O(3) quantum rotors on the two-leg ladder

Each site of the infinite two-leg ladder has a unit vector n with 3 components, whose squared angular momentum L² has levels l(l + 1). A site has 2 leg bonds and 1 rung bond.
H = ½ Σ L_i² − (2/3) Σ_leg n_i·n_j − (2/3) Σ_rung n_i·n_j.
Bound the ground-state energy per site, e.

Bounds are rounded outwards (lower ones down, upper ones up). Gaps come from the printed bounds.

Write the coupling as −n·γn, where the matrix γ has 1/3 on leg bonds and 1/3 on rung bonds. Then −1 ≤ γ ≤ 1, and dropping L² gives e ≥ −1. Next give each bond the share |γ_ij| of its ends' kinetic energy. Its ground state is rotation invariant, and there it is |γ_ij| times the pendulum L² − 2 cos θ, with cos θ = n_i·n_j, which is tridiagonal on the zonal harmonics C_l, since cos θ C_l = ((l + 1)C_(l+1) + l C_(l−1))/(2l + 1). Its off-diagonal entries are negative, so putting any positive numbers in place of the C_l bounds it by the least ratio of a row's value to its C_l. Successive ratios C_l/C_(l−1) = 0.279, 0.124, 0.0751, 1, 1, … give at least −0.558. The shares add up to ½ per site, so e ≥ −0.279.

Completing a square gives L_i² ≥ div F_i − F_i² for any tangent field F_i. For a matrix B = b(γ), let F_i be the part of (Bn)_i tangent to the sphere, and s = n_i·(Bn)_i. Then L_i² ≥ 2(B_ii − s) + s² − (Bn)_i², and s² − 2s ≥ −1. What is left of H is a quadratic form in unit vectors, which its extreme eigenvalue bounds, so
e ≥ tr b − 1/2 − ½ max(b² + 2γ),
with the trace taken per site and the maximum over −1 ≤ γ ≤ 1. Closed walks, with steps u = 1/3 and v = 1/3, give tr γ² = 2u² + v² = 1/3, tr γ⁴ = 6u⁴ + 12u²v² + v⁴ = 19/81 and tr γ⁶ = 20u⁶ + 90u⁴v² + 30u²v⁴ + v⁶ = 47/243, while tr γ = tr γ³ = tr γ⁵ = 0.
b = 1.381 − 0.724γ has tr b = 1.381 and b² + 2γ = 1.907161 + 0.000312γ + 0.524176γ² ≤ 2.4317, so e ≥ −0.335.
b = 1.468 − 0.762γ − 0.258γ² has tr b = 1.382 and b² + 2γ = 2.155024 − 0.237232γ − 0.176844γ² + 0.393192γ³ + 0.066564γ⁴ ≤ 2.2008, so e ≥ −0.219.
b = 1.459 − 0.685γ − 0.264γ² − 0.151γ³ has tr b = 1.371 and b² + 2γ = 2.128681 + 0.00117γ − 0.301127γ² − 0.078938γ³ + 0.276566γ⁴ + 0.079728γ⁵ + 0.022801γ⁶ ≤ 2.1289, so e ≥ −0.194.
The spherical model's b = √(2.039 − 2γ) has tr b ≥ 1.3441 by Gauss quadrature, so e ≥ −0.176.

From above, independent rotors with |ψ|² = exp(κ cos θ) have ⟨cos θ⟩ = m(κ) = coth κ − 1/κ and energy ¼κm − m². At κ = 1.5, m = 0.4381 and e ≤ −0.027. Let h = 2γn. The Jastrow state |ψ|² = exp(½β Σ n·h) has, by parts, the energy (¼β − ½)⟨n·h⟩. Take β = 0.84. Given the neighbours, n·h has the mean |h|m(β|h|). As m(x)/x falls, |h| ≤ 2, and ⟨h²⟩ ≥ 4/3 by Griffiths' inequality, ⟨n·h⟩ ≥ (2/3)m(1.68) ≥ 0.3178, and e ≤ −0.092. Let |ψ|² be the distribution of the directions of Gaussian vectors, each component with covariance R = (2 + 0.36 − 2γ)^(−1/2). Their correlation ρ ≥ 0.1984 and 0.2085 across bonds gives ⟨n_i·n_j⟩ = (8/(3π))ρ ₂F₁(½, ½; 5/2; ρ²) ≥ 0.1690 and 0.1777. The kinetic energy is ⅛ of the Fisher information under rotations, which forgetting the lengths can't raise. So it is at most ¾(R_ii (R⁻¹)_ii − 1) ≤ 0.08854, and e ≤ 0.08854 − 2/3 × 0.1690 − 1/3 × 0.1777 ≤ −0.083.

The table collects the lower bounds, by the degree of b. Gaps to −0.092 are relative to the best trial state's |e|, 0.092.
method | e ≥ | gap | seconds
single bonds | −0.279 | 203% | –
degree 1 | −0.335 | 264% | 0.009
degree 2 | −0.219 | 138% | 0.009
degree 3 | −0.194 | 111% | 0.01
degree 5 | −0.182 | 98% | 0.03
degree 8 | −0.178 | 93% | 0.06
square root | −0.176 | 91% | 0.3
So −0.176 ≤ e ≤ −0.092. Second-order perturbation theory gives −(4/9 + 1/2 × 4/9)/6 ≈ −0.111, which isn't excluded. Spin waves give −1 + 1.323 ≈ 0.32, above a trial state.

With the coupling scaled, and the better lower bound's gap relative to the size of the upper bound:
factor | e ≥ (bonds) | e ≥ (square root) | e ≤ | state | gap
1/8 | −0.00521 | −0.00261 | −0.00172 | Jastrow | 52%
1/4 | −0.0206 | −0.0105 | −0.0068 | Jastrow | 54%
1/2 | −0.0791 | −0.0429 | −0.0261 | Jastrow | 64%
2 | −0.855 | −0.630 | −0.401 | product | 57%
4 | −2.262 | −1.855 | −1.560 | product | 19%
16 | −12.26 | −11.21 | −10.72 | product | 4.6%